An electron and a repulsive charge in a spherical cavity with a harmonic potential: hypervirial bounds

In effective atomic units, H = −½∇² + 1/r + 0.005r² acts in the 3D continuum region r < 4, with ψ = 0 at r = 4. Use moments of the density to locate E, the lowest level with ℓ = 0, and its force on the wall at r = R = 4, meaning −∂E/∂R at fixed potential. Levels are counted within that sector.

Bounds, including intermediate ones, are rounded outwards (lower ones down, upper ones up), and the e at which the search starts is rounded down. Gaps come from the printed numbers.

With r = 4x and e = 32E, u = r × (radial function) obeys −u″ + Qu = eu, where Q = 8/x + (64/25)x². Let ∫u² dx = 1 and w = u′(1)². For g(0) = 0, the commutator with g∂ + ∂g gives ⟨Dg⟩ = g(1)w, where Dg = ½g‴ + 2(e − Q)g′ − Q′g. So
  g = x: w = 2e − 8⟨1/x⟩ − (256/25)⟨x²⟩
  g = x²: w = 4e⟨x⟩ − 24 − (384/25)⟨x³⟩
  g = x³: w = 6e⟨x²⟩ + 3 − 40⟨x⟩ − (512/25)⟨x⁴⟩
  g = x⁴: w = 8e⟨x³⟩ + 12⟨x⟩ − 56⟨x²⟩ − (128/5)⟨x⁵⟩
  g = x⁵: w = 10e⟨x⁴⟩ + 30⟨x²⟩ − 72⟨x³⟩ − (768/25)⟨x⁶⟩
  g = x⁶: w = 12e⟨x⁵⟩ + 60⟨x³⟩ − 88⟨x⁴⟩ − (896/25)⟨x⁷⟩
  g = x⁷: w = 14e⟨x⁶⟩ + 105⟨x⁴⟩ − 104⟨x⁵⟩ − (1024/25)⟨x⁸⟩
  g = x⁸: w = 16e⟨x⁷⟩ + 168⟨x⁵⟩ − 120⟨x⁶⟩ − (1152/25)⟨x⁹⟩
If Dg > 0 inside and g(1) ≤ 0, the two sides have opposite signs, so no level has that e. Dg is linear in e, so checking two energies excludes all between. The windows below are placed knowing the levels, from local-energy bounds.

Since 1/r + 0.005r² ≥ 0.33, and the lowest level without it is at least 0.3084, E ≥ 0.6384. The search therefore starts at e = 20.

g = −7x² + 38x³ − 198x⁴ + 383x⁵ − 297x⁶ + 81x⁷ has g(1) = 0 and
  x·Dg = e(−28x² + 228x³ − 1584x⁴ + 3830x⁵ − 3564x⁶ + 1134x⁷) + 282x − 3896x² + 22578x³ − (1132212/25)x⁴ + (846569/25)x⁵ − (16776/5)x⁶ − (294144/25)x⁷ + (266112/25)x⁸ − (82944/25)x⁹.
At e = 20 that is 282x − 4456x² + 27138x³ − (1924212/25)x⁴ + (2761569/25)x⁵ − (373176/5)x⁶ + (272856/25)x⁷ + (266112/25)x⁸ − (82944/25)x⁹, which stays above 3.3x on 0 < x < 1, coming closest near x = 0.82.
At e = 23 that is 282x − 4540x² + 27822x³ − (2043012/25)x⁴ + (3048819/25)x⁵ − (426636/5)x⁶ + (357906/25)x⁷ + (266112/25)x⁸ − (82944/25)x⁹, which stays above 0.51x on 0 < x < 1, coming closest near x = 0.55.
This excludes 20 ≤ e ≤ 23.

g = −x² + x³ − 19x⁴ + 26x⁵ + 25x⁶ − 53x⁷ + 21x⁸ has g(1) = 0 and
  x·Dg = e(−4x² + 6x³ − 152x⁴ + 260x⁵ + 300x⁶ − 742x⁷ + 336x⁸) + 27x − 268x² + 1844x³ − (8916/25)x⁴ − (194637/25)x⁵ + (47632/5)x⁶ − (82968/25)x⁷ − 896x⁸ + (54272/25)x⁹ − (24192/25)x¹⁰.
At e = 23 that is 27x − 360x² + 1982x³ − (96316/25)x⁴ − (45137/25)x⁵ + (82132/5)x⁶ − (509618/25)x⁷ + 6832x⁸ + (54272/25)x⁹ − (24192/25)x¹⁰, which stays above 1.3x on 0 < x < 1, coming closest near x = 0.80.
At e = 24 that is 27x − 364x² + 1988x³ − (100116/25)x⁴ − (38637/25)x⁵ + (83632/5)x⁶ − (528168/25)x⁷ + 7168x⁸ + (54272/25)x⁹ − (24192/25)x¹⁰, which stays above 0.011x on 0 < x < 1, coming closest near x = 0.50.
This excludes 23 ≤ e ≤ 24.

g = −2x² − 2x³ − 45x⁴ + 312x⁵ − 610x⁶ + 485x⁷ − 138x⁸ has g(1) = 0 and
  x·Dg = e(−8x² − 12x³ − 360x⁴ + 3120x⁵ − 7320x⁶ + 6790x⁷ − 2208x⁸) + 42x − 460x² + 11880x³ − (1475832/25)x⁴ + (2616149/25)x⁵ − 72472x⁶ + (174384/25)x⁷ + (109312/5)x⁸ − (99328/5)x⁹ + (158976/25)x¹⁰.
At e = 37 that is 42x − 756x² + 11436x³ − (1808832/25)x⁴ + (5502149/25)x⁵ − 343312x⁶ + (6455134/25)x⁷ − (299168/5)x⁸ − (99328/5)x⁹ + (158976/25)x¹⁰, which stays above 2.7x on 0 < x < 1, coming closest near x = 0.69.
At e = 44 that is 42x − 812x² + 11352x³ − (1871832/25)x⁴ + (6048149/25)x⁵ − 394552x⁶ + (7643384/25)x⁷ − (376448/5)x⁸ − (99328/5)x⁹ + (158976/25)x¹⁰, which stays above 2x on 0 < x < 1, coming closest near x = 0.76.
This excludes 37 ≤ e ≤ 44.

Local-energy bounds show that the lowest level is the only one between e = 24 and 37, with the next Δ ≈ 35.5 higher. For each degree of g, linear programs extend chains of excluded windows inwards from those two values until the steps become small, each aimed part of the way to the known level and checked exactly. On what is left, any g with g(1) = 1 puts w between the extremes of Dg.
degree | new windows | e ≥ | e ≤ | gap/Δ | w ≥ | w ≤ | seconds
4 | 0 | 24 | 37 | 0.37 | 3 | 54 | 0.06
6 | 0 | 24 | 37 | 0.37 | 13 | 53 | 0.09
8 | 8 | 25.0 | 28.4 | 0.096 | 22 | 38 | 0.2
10 | 14 | 26.5 | 28.0 | 0.042 | 29.9 | 36.7 | 0.4
12 | 19 | 27.45 | 27.92 | 0.013 | 34.2 | 36.6 | 0.6
14 | 11 | 27.60 | 27.92 | 0.0090 | 35.0 | 36.6 | 0.5
16 | 4 | 27.61 | 27.91 | 0.0085 | 35.0 | 36.6 | 0.4
The best of these give 0.8628 ≤ E ≤ 0.8722, and the force w/(2R³) = w/128 lies between 0.273 and 0.286.

The eigenfunction has e ≈ 27.90, ⟨1/x⟩ ≈ 1.954, ⟨x⟩ ≈ 0.5746 and ⟨x²⟩ ≈ 0.3574 (uncertified), so the first relation reads w ≈ 55.80 − 15.63 − 3.66 ≈ 36.5.